23 free fermions in a decomino

· · A B · ·
C D E F G H
· I J · · ·

A to J are unit squares. Spinless fermions fill the lowest 23 levels λₙ of the continuum −∇² in their union, which has hard walls. Bound each level and the total energy. Which level is sin πx sin πy?

Bounds are rounded outwards (lower ones down, upper ones up). Gaps and percentages come from the printed bounds.

With area 10, the Li–Yau bound on the sum is 2π×23²/10 ≥ 332.3. Cutting the region into rectangles, and freeing each side that isn't entirely wall, lowers every level. A rectangle's levels are π² times the sum of (half-waves/length)² along x and y:

piece | size | hard on | levels/π²
ABEF | 2×2 | top | 0 + (1/4)² = 1/16; (1/2)² + (1/4)² = 5/16; 0 + (3/4)² = 9/16; (1/2)² + (3/4)² = 13/16; 1 + (1/4)² = 17/16; 0 + (5/4)² = 25/16; 1 + (3/4)² = 25/16; (1/2)² + (5/4)² = 29/16; (3/2)² + (1/4)² = 37/16; 1 + (5/4)² = 41/16; (3/2)² + (3/4)² = 45/16; too high: 0 + (7/4)² = 49/16
CD | 2×1 | left, top | (1/4)² + (1/2)² = 5/16; (3/4)² + (1/2)² = 13/16; (5/4)² + (1/2)² = 29/16; (1/4)² + (3/2)² = 37/16; (3/4)² + (3/2)² = 45/16; too high: (7/4)² + (1/2)² = 53/16
GH | 2×1 | right, bottom, top | (1/4)² + 1 = 17/16; (3/4)² + 1 = 25/16; (5/4)² + 1 = 41/16; too high: (1/4)² + 2² = 65/16
IJ | 2×1 | left, right, bottom | (1/2)² + (1/2)² = 1/2; 1 + (1/2)² = 5/4; (1/2)² + (3/2)² = 5/2; (3/2)² + (1/2)² = 5/2; too high: 1 + (3/2)² = 13/4

Hard partitions raise every level:

piece | size | levels/π²
ABEF | 2×2 | (1/2)² + (1/2)² = 1/2; (1/2)² + 1 = 5/4; 1 + (1/2)² = 5/4; 1 + 1 = 2; (1/2)² + (3/2)² = 5/2; (3/2)² + (1/2)² = 5/2; 1 + (3/2)² = 13/4; (3/2)² + 1 = 13/4; (1/2)² + 2² = 17/4; 2² + (1/2)² = 17/4; (3/2)² + (3/2)² = 9/2; too high: 1 + 2² = 5
CD, GH, IJ | 2×1 | (1/2)² + 1 = 5/4; 1 + 1 = 2; (3/2)² + 1 = 13/4; (1/2)² + 2² = 17/4; too high: 1 + 2² = 5

Crouzeix–Raviart levels μₙ on triangles of diameter at most h give 1/λₙ ≤ 1/μₙ + (0.1893h)² (Liu). This proves λ₂₇ ≥ 44.2, which lets the Lehmann–Goerisch method turn 26 piecewise polynomial Ritz functions into lower bounds. Level by level, there are four lower bounds and two upper ones:

n | ≥ cut | ≥ enclosing 6×3 box | ≥ Liu | ≥ Lehmann | ≤ Ritz | ≤ partitioned
1 | 0.61 | 1.37 | 3.54 | 3.5702 | 3.5703 | 4.94
2 | 3.08 | 2.19 | 5.40 | 5.4296 | 5.4297 | 12.34
3 | 3.08 | 3.56 | 9.63 | 9.7228 | 9.7229 | 12.34
4 | 4.93 | 4.66 | 9.99 | 10.0719 | 10.0720 | 12.34
5 | 5.55 | 5.48 | 11.03 | 11.0952 | 11.0953 | 12.34
6 | 8.01 | 5.48 | 12.18 | 12.2548 | 12.2549 | 12.34
7 | 8.01 | 6.85 | 14.68 | 14.7874 | 14.7875 | 19.74
8 | 10.48 | 7.95 | 15.31 | 15.4144 | 15.4145 | 19.74
9 | 10.48 | 8.77 | 16.00 | 16.1123 | 16.1125 | 19.74
10 | 12.33 | 10.14 | 19.60 | 19.7392 | 19.7393 | 19.74
11 | 15.42 | 10.96 | 20.54 | 20.7850 | 20.7851 | 24.68
12 | 15.42 | 10.96 | 21.66 | 21.9004 | 21.9005 | 24.68
13 | 15.42 | 11.24 | 23.50 | 23.7759 | 23.7761 | 32.08
14 | 17.88 | 12.33 | 25.66 | 26.0027 | 26.0029 | 32.08
15 | 17.88 | 14.25 | 26.68 | 26.9752 | 26.9755 | 32.08
16 | 22.82 | 14.25 | 28.61 | 28.9404 | 28.9409 | 32.08
17 | 22.82 | 14.53 | 28.90 | 29.2299 | 29.2303 | 32.08
18 | 24.67 | 16.72 | 31.17 | 31.5909 | 31.5918 | 41.95
19 | 24.67 | 17.82 | 33.55 | 34.0720 | 34.0732 | 41.95
20 | 25.29 | 17.82 | 34.72 | 35.2838 | 35.2855 | 41.95
21 | 25.29 | 18.64 | 37.92 | 38.5805 | 38.5853 | 41.95
22 | 27.75 | 18.64 | 38.57 | 39.3180 | 39.3228 | 41.95
23 | 27.75 | 19.73 | 40.22 | 41.0110 | 41.0194 | 44.42

Below, bracketing sums the cut and partitioned columns, and the finer Liu row and the last row sum theirs. The other rows are separate runs. Rows with a polynomial degree use Lehmann–Goerisch and Ritz, on meshes that are plain or graded towards the re-entrant corners. Liu's totals are compared with the last upper bound.

method | size | total ≥ | total ≤ | gap/upper | time
bracketing | 4 and 4 pieces | 349 | 610 | 43% | –
Liu, h = 0.35 | 444 edges | 432.7 | – | 16% | 60 ms
Liu, h = 0.088 | 7536 edges | 509.0 | – | 1.3% | 1.0 s
degree 2 | 125 functions | no bound, as Ritz value 26 is 47.60 | 548.3 | – | 8 ms
degree 3 | 307 functions | 482 | 519 | 7.1% | 40 ms
degree 3, graded | 715 functions | 496 | 518 | 4.2% | 80 ms
degree 5, graded | 3231 functions | 515.663 | 515.689 | 0.0050% | 0.4 s

The function sin πx sin πy vanishes on every grid line, so 2π² = 19.739… is an exact level. Only the enclosure of λ₁₀ contains it, so it is that level, and simple. It has 10 nodal domains, which is all that Courant's theorem allows.